Bottom of the lowest band, from local energies, in a simple cubic lattice with space group Pm3̄m

A particle in the infinite continuum has H = −∇² + V, where

V = 0.6 C₁ + 0.3 C₂
C₁ = cos x + cos y + cos z
C₂ = cos 2x cos y + cos 2x cos z + cyclic

Lengths are in units of a/2π and energies of (2πħ/a)²/2m, for a cube of side a. Reciprocal vectors G = (h, j, l) have integer entries, and |G|² = h² + j² + l². Bound the least energy E₀, which is measured from V's mean. “+ cyclic” adds the two images, under x → y → z → x, of all the terms before it in its sum.

Bounds are rounded outwards (lower ones down, upper ones up). Percentages come from the printed numbers.

Term by term, V ≥ v = −(0.6×3 + 0.3×6) = −3.6. To improve on E₀ ≥ −3.6, write H = (∇ + ∇S)†·(∇ + ∇S) + ε, with S real and periodic. Here ε = V + ∇²S − |∇S|² is the local energy of exp(−S). The first term is nonnegative and annihilates exp(−S), so min ε ≤ E₀ ≤ max ε (Barta).

Build S from C₁ and C₂. Each symmetrized wave C below has −∇²C = tC, so its coefficient in ∇Cᵢ·∇Cⱼ is that in CᵢCⱼ times (tᵢ + tⱼ − t)/2.

wave | t | size at most
C₁ | 1 | 3
C₂ | 5 | 6
C₃ = cos(x + y) + cos(x − y) + cyclic | 2 | 6
C₄ = cos 2x + cos 2y + cos 2z | 4 | 3
C₅ = cos 2x cos y cos z + cyclic | 6 | 3
C₆ = cos(2x + 2y) + cos(2x − 2y) + cyclic | 8 | 6
C₇ = cos 3x cos y + cos 3x cos z + cyclic | 10 | 6
C₈ = cos 2x cos 2y cos 2z | 12 | 1
C₉ = cos 3x cos 2y cos z + cos 3x cos y cos 2z + cyclic | 14 | 6
C₁₀ = cos 4x + cos 4y + cos 4z | 16 | 3
C₁₁ = cos 4x cos y cos z + cyclic | 18 | 3
C₁₂ = cos(3x + 3y) + cos(3x − 3y) + cyclic | 18 | 6
C₁₃ = cos 4x cos 2y + cos 4x cos 2z + cyclic | 20 | 6

C₁² = 3/2 + C₃ + (1/2) C₄, so |∇C₁|² = 3/2 − (1/2) C₄
C₁C₂ = (1/2) C₃ + C₄ + 2 C₅ + (1/2) C₆ + (1/2) C₇, so ∇C₁·∇C₂ = C₃ + C₄ − (1/2) C₆ − C₇
C₂² = 3/2 + (3/4) C₃ + (1/2) C₄ + 2 C₅ + (1/2) C₆ + (1/2) C₇ + 3 C₈ + C₉ + (1/2) C₁₀ + C₁₁ + (1/4) C₁₂ + (1/4) C₁₃, so |∇C₂|² = 15/2 + 3 C₃ + (3/2) C₄ + 4 C₅ + (1/2) C₆ − 3 C₈ − 2 C₉ − (3/2) C₁₀ − 4 C₁₁ − C₁₂ − (5/4) C₁₃

For S = s₁C₁ + s₂C₂, ε has mean −1.5 s₁² − 7.5 s₂², and its terms include C₁ times 0.6 − s₁ and C₂ times 0.3 − 5 s₂.

The coefficients 0.6 and 0.06 would make ∇²S cancel V. Tuned for a term-by-term estimate, S = 0.28 C₁ + 0.06 C₂ gives
ε = −0.1446 + 0.32 C₁ − 0.0444 C₃ + 0.0002 C₄ − 0.0144 C₅ + 0.015 C₆ + 0.0336 C₇ + 0.0108 C₈ + 0.0072 C₉ + 0.0054 C₁₀ + 0.0144 C₁₁ + 0.0036 C₁₂ + 0.0045 C₁₃.
The waves add up to at most 1.7238 in size, so E₀ ≥ −1.869.

Tuned for the true minimum, S = 0.56 C₁ + 0.041 C₂ gives
ε = −0.4830075 + 0.04 C₁ + 0.095 C₂ − 0.050963 C₃ + 0.1083585 C₄ − 0.006724 C₅ + 0.0221195 C₆ + 0.04592 C₇ + 0.005043 C₈ + 0.003362 C₉ + 0.0025215 C₁₀ + 0.006724 C₁₁ + 0.001681 C₁₂ + 0.00210125 C₁₃.
Subdivision proves −0.903 ≤ ε ≤ 0.70 everywhere.

Since min ε is concave in S, it can be maximized numerically, and then proved by subdivision. The listed waves join S in order of their terms' sizes in the last ε above. The shortfall is measured from the upper end of −0.64185 ≤ E₀ ≤ −0.64184, which Ritz's method and a Schur complement give in 848 fully symmetric functions (the ground state is positive, so it has that symmetry).

waves in S | rounded coefficients of C₁, C₂ | E₀ ≥ | relative shortfall | time
C₁ and C₂ | 0.56, 0.040 | −0.903 | 41% | 0.1 s
+ C₃, C₄ | 0.58, 0.031 | −0.723 | 13% | 1.1 s
+ C₅, C₆, C₇ | 0.59, 0.041 | −0.662 | 3.1% | 0.6 s
+ C₈, C₉, C₁₀, C₁₁, C₁₂, C₁₃ | 0.59, 0.041 | −0.6508 | 1.4% | 0.7 s

The dual of the first row minimizes the energy over densities subject only to the uncertainty relation ⟨−∇²⟩ ≥ (1/4) ⟨C₁⟩²/⟨3/2 − (1/2) C₄⟩ and those for other mixtures of C₁ and C₂. These means are uncertified:

mean of | relaxed density | ground state
C₁ | −1.8 | −1.8
C₂ | −1.7 | −0.9
−∇² | 0.67 | 0.70

Second-order perturbation theory gives −0.6²×(3/2)/1 − 0.3²×(3/2)/5 ≈ −0.5670, which is provably too high, by about 12% of |E₀|.